Lower bounds from spin-reflection positivity for a C₁₁H₁₁ radical with one hexagon in the Pariser–Parr–Pople model

The molecule is C₁₁H₁₁, with the SMILES [CH2]C1=CC(=C)C(=CC=C)C=C1. Its 11 carbons, numbered in that order, have one π orbital each, and the 11 bonds are 1–2–3–4–5, 6–7–8–9, 10–11, 2–11, 4–6 and 6–10. The Hamiltonian is H = −t Σ hᵢⱼ + U Σ nᵢ↑nᵢ↓ + Σ Vᵢⱼ(nᵢ − 1)(nⱼ − 1), where hᵢⱼ = Σσ (c†ᵢσ cⱼσ + h.c.) hops along a bond. Here t = 2.4 eV and U = 11.13 eV. The geometry is idealized as flat, with bonds of 1.4 Å, regular rings, radial bonds from the rings and 120° angles in the chains; 4–6–7–8 and 6–7–8–9 are trans. The last sum has each pair of atoms once. At r Å apart, Vᵢⱼ is the Mataga–Nishimoto form U/(1 + Ur/14.4) rounded to 0.01 eV, which at the shortest distances gives 5.35 eV at 1.40 Å, 3.87 eV at 2.425 Å and 3.52 eV at 2.80 Å.

E(M) is the lowest energy of this finite lattice model with 11 π electrons and Sᶻ = M, that is, with total spin at least M. We certify these energies and the spin gap.

Bounds are rounded outwards (lower ones down, upper ones up), unless marked ≈. Differences and percentages come from the printed numbers, and errors marked < are rounded up.

Atoms 1, 3, 5, 6, 8 and 11 form one sublattice, against five in the other, and we start from half the difference, M = 1/2. Exchange particles and holes for the down spins, with a sign on one sublattice. A state becomes a 462×462 matrix W, indexed by the occupations a of six up electrons and b of six down holes. H acts as L(W) = TW + WT + D∘W, where T is the spinless hopping, ∘ multiplies entries, and D(a, b) = ½Σᵢⱼ Vᵢⱼ(aᵢ − bᵢ)(aⱼ − bⱼ) with Vᵢᵢ = 11.13 eV. Moving one electron from atom 1 to 2 costs D = 11.13 − 5.35 = 5.78 eV. The matrix V has no eigenvalue below 4.49 eV, so the cross term −a·Vb is minus a Gram matrix.

Replacing a Hermitian W by |W| can't raise that term and changes no other, so some lowest state has W₀ ⪰ 0 (Lieb). If W ≻ 0 and L(W) ⪰ eW, then E(1/2) tr(W₀W) = tr(W₀L(W)) ≥ e tr(W₀W). This matrix form of Barta's bound needs only 462×462 factorizations for 213,444 amplitudes. The Hückel levels are ±5.458, ±4.009, ±3.163, ±2.631, ±0.757 and 0 eV. W = 1 has L(W) = 2T, so the lowest six give e ≈ 2×(−16.018) = −32.036 eV. The best determinant found gives −17.48028 eV and a converged Lanczos vector −19.34531 eV. Errors below are measured from the latter, as shares of the correlation energy between the two, 1.86503 eV.

The matrix exp(−βT) is a projected spin-density-wave state, and multiplying its entries by exp(−gD), a Jastrow factor, keeps it positive (β and g are in 1/eV). With tr W² = 1 and δ = 10⁻⁷ added to the diagonal, the largest e and the Rayleigh quotient bracket E(1/2) (a dash is below −100):

β | g = 0 | g = 0.02 | g = 0.05 | g = 0.07 | g = 0.1
0.15 | [−23.3, −14.2] | [−23.9, −13.4] | [−24.7, −12.0] | [−25.3, −11.1] | [−26.1, −9.7]
0.3 | [−71, −17.7] | [−27.6, −17.7] | [−21.5, −17.2] | [−22.0, −16.5] | [−23.0, −15.3]
0.4 | [–, −17.9] | [−59, −18.3] | [−21.1, −18.38] | [−20.9, −18.0] | [−21.9, −17.1]
0.7 | [–, −17.0] | [–, −17.9] | [−38, −18.86] | [−25.7, −19.05] | [−23.0, −18.79]
1.5 | [–, −15.9] | [–, −17.1] | [−67, −18.36] | [−53, −18.80] | [−40, −18.90]
3 | [–, −15.5] | [–, −16.7] | [–, −18.0] | [–, −18.54] | [–, −18.73]

The best lower bound here, at β = 0.4 and g = 0.07, errs by 83%, and the best upper bound, at β = 0.7 and g = 0.07, by 16%. Lanczos vectors grown from W = 1 needn't be positive, so δ is tuned for their lower bounds.

steps | least eigenvalue of W | δ | E(1/2) ≥ | error | E(1/2) ≤ | error
4 | −0.03 | 0.1 | −24.58 | 281% | −16.189 | 169%
8 | −0.007 | 0.1 | −21.89 | 136% | −18.988 | 19%
12 | −0.002 | 0.03 | −23.35 | 215% | −19.261 | 4.5%
16 | −0.002 | 0.03 | −24.00 | 250% | −19.320 | 1.4%
24 | −5×10⁻⁴ | 0.003 | −20.66 | 70% | −19.3435 | 0.097%
32 | −6×10⁻⁵ | 3×10⁻⁴ | −19.70 | 19% | −19.34529 | 0.0011%
48 | 10⁻⁶ | 10⁻⁵ | −19.3545 | 0.49% | −19.34531 | <0.0006%

After 108 Lanczos steps, W's eigenvalues begin 0.806, 0.309, 0.261, 0.191 and 0.160. With δ = 10⁻⁹ it proves −19.34532 ≤ E(1/2) ≤ −19.34531 eV, in 2.6 s. Other sectors go the same way.

M | size of W | free electrons | E(M) ≥ | E(M) ≤ | E(M) − E(M − 1)
1/2 | 462 | −32.036 | −19.3454 | −19.3453 | –
3/2 | 330 | −30.522 | −18.5853 | −18.5852 | [0.7600, 0.7602]
5/2 | 165 | −25.260 | −15.2938 | −15.2937 | [3.2914, 3.2916]
7/2 | 55 | −18.934 | −11.3591 | −11.3590 | [3.9346, 3.9348]
9/2 | 11 | −10.916 | −6.3328 | −6.3327 | [5.0262, 5.0264]
11/2 | 1 | 0.000 | 0.0000 | 0.0000 | [6.3327, 6.3328]

So the ground state is a doublet, and the lowest state of higher spin is 0.7600 to 0.7602 eV above it, against 1.514 eV for free electrons.